Driven two-photon Jaynes–Cummings model: which of two sectors lies lower

A doublet (σz = ±1, σ₊ = σ₋† = |↑⟩⟨↓|) couples to an untruncated oscillator a. In units of a's quantum,
H = a†a + 0.25σz + 0.25(a²σ₊ + a†²σ₋) + (σ₊ + σ₋).
E₁ is the lowest energy among the states that H connects to |0,↓⟩ (no quanta), and E₂ the same for |1,↓⟩. Enclose E₂ − E₁.

Bounds are rounded outwards (lower ones down, upper ones up), and pivots are rounded down. Gaps come from the printed numbers.

First sector. a²σ₊ annihilates |0,↓⟩, and σ₊ and a†²σ₋ alternately generate |0,↓⟩, |0,↑⟩, |2,↓⟩, |2,↑⟩, |4,↓⟩, …. In this chain d(n) = ⟨n|H|n⟩ and β(n) = ⟨n−1|H|n⟩², counting sites from 0.
|2j,↓⟩: d(2j) = 2j − 0.25, β(2j) = 0.0625(2j)(2j−1).
|2j,↑⟩: d(2j+1) = 2j + 0.25, β(2j+1) = 1.
Thus d = −0.25, 0.25, 1.75, 2.25, 3.75, 4.25, 5.75, 6.25, … and β = 0, 1, 0.125, 1, 0.75, 1, 1.875, 1, ….

Second sector. a²σ₊ annihilates |1,↓⟩, and σ₊ and a†²σ₋ alternately generate |1,↓⟩, |1,↑⟩, |3,↓⟩, |3,↑⟩, |5,↓⟩, ….
|2j+1,↓⟩: d(2j) = (2j+1) − 0.25 = 2j + 0.75, β(2j) = 0.0625(2j+1)(2j).
|2j+1,↑⟩: d(2j+1) = (2j+1) + 0.25 = 2j + 1.25, β(2j+1) = 1.
Thus d = 0.75, 1.25, 2.75, 3.25, 4.75, 5.25, 6.75, 7.25, … and β = 0, 1, 0.375, 1, 1.25, 1, 2.625, 1, ….

In the first sector, ψ = (50, −40, 6, −2) has Σψ² = 4140 and Σdψ² = −625 + 400 + 63 + 9 = −153, and the links subtract 2(2000√1 + 240√0.125 + 12√1) ≥ 4193.7, so ⟨H⟩ ≤ (−153 − 4193.7)/4140 ≤ −1.049. For any weight q > 0, a link can lower the energy by at most qψ(n)² + (β/q)ψ(n−1)², by a completed square. So H ≥ diag R, with R(n) = d(n) − q(n) − β(n+1)/q(n+1) and q(0) = 0. In the second sector, q(2j) = 0.625(2j+1) and q(2j+1) = 2.5 give, for n ≥ 1,
R(2j) = 2j + 0.75 − 0.625(2j+1) − 0.4 = 0.75j − 0.275,
R(2j+1) = 2j + 1.25 − 2.5 − 0.1(2j+2) = 1.8j − 1.45.
Beyond site 3, R(n) ≥ R(4) = 1.225 ≥ x = −0.091, so there the pivots of H − x, eliminated inwards by p(n) = d(n) − x − β(n+1)/p(n+1), are at least q(n). From q(4) = 3.125, rounding down:
p(3): 3.341 − 1.25/3.125 → 2.941
p(2): 2.841 − 1/2.941 → 2.5
p(1): 1.341 − 0.375/2.5 → 1.191
p(0): 0.841 − 1/1.191 → 0.001
All are positive, so E₂ ≥ −0.091 > −1.049 ≥ E₁.

Conversely, for E₂, ψ = (20, −17, 4, −1) has Σψ² = 706 and Σdψ² = 300 + 361.25 + 44 + 3.25 = 708.5, and the links subtract 2(340√1 + 68√0.375 + 4√1) ≥ 771.28, so ⟨H⟩ ≤ (708.5 − 771.28)/706 ≤ −0.088. For E₁, q(2j) = 0.625(2j) and q(2j+1) = 2.5 give
R(2j) = 2j − 0.25 − 0.625(2j) − 0.4 = 0.75j − 0.65,
R(2j+1) = 2j + 0.25 − 2.5 − 0.1(2j+1) = 1.8j − 2.35.
Beyond site 3, R(n) ≥ R(4) = 0.85 ≥ x = −1.051, and from q(4) = 2.5:
p(3): 3.301 − 0.75/2.5 → 3.001
p(2): 2.801 − 1/3.001 → 2.467
p(1): 1.301 − 0.125/2.467 → 1.25
p(0): 0.801 − 1/1.25 → 0.001
Hence 0.958 ≤ E₂ − E₁ ≤ −0.088 + 1.051 = 0.963.

With more digits, and the two gaps' sum relative to the splitting of about 0.960:
last site kept | E₁ | E₂ | both gaps/splitting | decided | time
1 | [−1.070, −1.030] | [−0.112, −0.030] | 0.13 | yes | 5 ms
2 | [−1.0509, −1.0479] | [−0.0917, −0.0829] | 0.012 | yes | 5 ms
3 | [−1.05027, −1.05002] | [−0.09020, −0.08922] | 0.0013 | yes | 7 ms
4 | [−1.050153, −1.050141] | [−0.089879, −0.089819] | 7.5e-5 | yes | 6 ms
So 0.960262 ≤ E₂ − E₁ ≤ 0.960334 from the last row, against 1 without the coupling. The last row's upper states have ⟨a†a⟩ ≈ 0.0174 and ⟨σz⟩ ≈ −0.225, against ⟨a†a⟩ ≈ 1.05 and ⟨σz⟩ ≈ −0.190 (uncertified).

With the couplings scaled by λ:
λ | E₂ − E₁
0.25 | [0.998, 0.999]
0.5 | [0.991, 0.992]
0.75 | [0.978, 0.979]
1 | [0.960, 0.961]
1.25 | [0.936, 0.937]
1.5 | [0.908, 0.909]
2 | [0.836, 0.837]